Borromean windows of AABB and its parts, in soft-core wells

Particles move in the three-dimensional continuum at zero total momentum, with H = Σkᵢpᵢ² + gΣxᵢⱼ v(rᵢⱼ), p = −i∇ and v(r) = 6 exp(−(r/0.4)²) − exp(−r²). Here k = ħ²/2m is 1 for A and 1/10 for B, and x is 1.5 for AA, 1 for AB and 0.15 for BB. Like particles are bosons. For AAB, ABB and AABB, numbered as written, bound the critical g above which H has negative spectrum. Which can be bound while none of their parts is?

Bounds are rounded outwards (lower ones down, upper ones up), which can only narrow a proved window. The table's ratios come from the printed bounds, and are also rounded outwards.

Counting nodes at zero energy shows that p² + gv first binds at g₀ ∈ [4.928, 4.9281]. So a pair binds at g₀(kᵢ + kⱼ)/x, which is in [6.570, 6.571] for AA, [5.420, 5.421] for AB and [6.570, 6.571] for BB.
If the kinetic energy T is at least Σaᵢⱼpᵢⱼ², with each pᵢⱼ conjugate to rᵢⱼ, then H ≥ 0 for g ≤ g₀ min(a/x). The naive shares (kᵢ + kⱼ)/(number of bodies − 1) drop each pair's overall motion, and Hall and Post's (kᵢ + kⱼ)(mᵢ + mⱼ)/Σm do not. Better still, take a simplex with squared edges Dᵢⱼ, put (Dⱼₗ − Dᵢₗ)/2Dᵢⱼ of each spectator's pₗ into pᵢⱼ, match T whenever pᵢ = −pⱼ and the rest vanish, and tune D until a is nearly proportional to x. Shares and their equations are exact rationals, used unrounded, and decimals of a/x are rounded down. In the other direction, a trial state has negative energy above g = ⟨T⟩/⟨−Σxv⟩.

AAB. For AA and AB, the naive a/x = (2/3, 11/20) gives 2.710, and Hall and Post's (2/9, 1.008) gives only 1.095. Edges D₁₂ = 67 and D₁₃ = 45 give p₁₂ = (p₁ − p₂)/2 and p₁₃ = (p₁ − p₃)/2 − (11/45)p₂. Matching needs
a₁₂ + 1.1084 a₁₃ ≈ 2
(1/4) a₁₂ + 1.0653 a₁₃ ≈ 1.1
so T ≈ 1.156 p₁₂² + 0.7612 (p₁₃² + p₂₃²). Now a/x ≥ (0.7708, 0.7612), and nothing binds up to 3.751.

ABB. For AB and BB, the naive a/x = (11/20, 2/3) gives 2.710, and Hall and Post's (0.5761, 1.269) gives 2.839. Edges D₁₂ = 21 and D₂₃ = 11 give p₁₂ = (p₁ − p₂)/2 − (5/21)p₃ and p₂₃ = (p₂ − p₃)/2. Matching needs
1.5448 a₁₂ + (1/4) a₂₃ ≈ 1.1
0.1372 a₁₂ + a₂₃ ≈ 0.2
so T ≈ 0.6951 (p₁₂² + p₁₃²) + 0.1046 p₂₃². Now a/x ≥ (0.6951, 0.6975), and nothing binds up to 3.425.

AABB. For AA, AB and BB, the naive a/x = (4/9, 11/30, 4/9) gives 1.806, and Hall and Post's (4/33, 11/20, 40/33) gives only 0.597. Edges D₁₂ = 136, D₁₃ = 91 and D₃₄ = 43 give p₁₂ = (p₁ − p₂)/2, p₁₃ = (p₁ − p₃)/2 − (45/182)p₂ − (24/91)p₄ and p₃₄ = (p₃ − p₄)/2. Matching needs
a₁₂ + 2.2335 a₁₃ ≈ 2
(1/4) a₁₂ + 1.6474 a₁₃ + (1/4) a₃₄ ≈ 1.1
0.2233 a₁₃ + a₃₄ ≈ 0.2
so T ≈ 0.8111 p₁₂² + 0.5323 (p₁₃² + p₁₄² + p₂₃² + p₂₄²) + 0.08115 p₃₄². Now a/x ≥ (0.5407, 0.5323, 0.5409), and nothing binds up to 2.623.

Sums of correlated Gaussians (their number and time in brackets) give upper bounds. The last column is the critical g relative to the g at which one of the cluster's pairs first binds, so it is at most 1.
cluster | critical g ≥ | ≤, small basis | ≤, large basis | ratio
AAB | 3.751 | 4.704 (8, 0.2 s) | 4.602 (32, 1 s) | [0.691, 0.850]
ABB | 3.425 | 4.262 (8, 0.1 s) | 4.206 (32, 1.1 s) | [0.631, 0.777]
AABB | 2.623 | 3.515 (10, 0.4 s) | 3.485 (48, 8.8 s) | [0.483, 0.643]
AAB is bound with no bound part for 4.602 < g ≤ 5.420. ABB is bound with no bound part for 4.206 < g ≤ 5.420. AABB has negative spectrum before any pair does, but ABB is only excluded up to 3.425, so which of them binds first is undecided.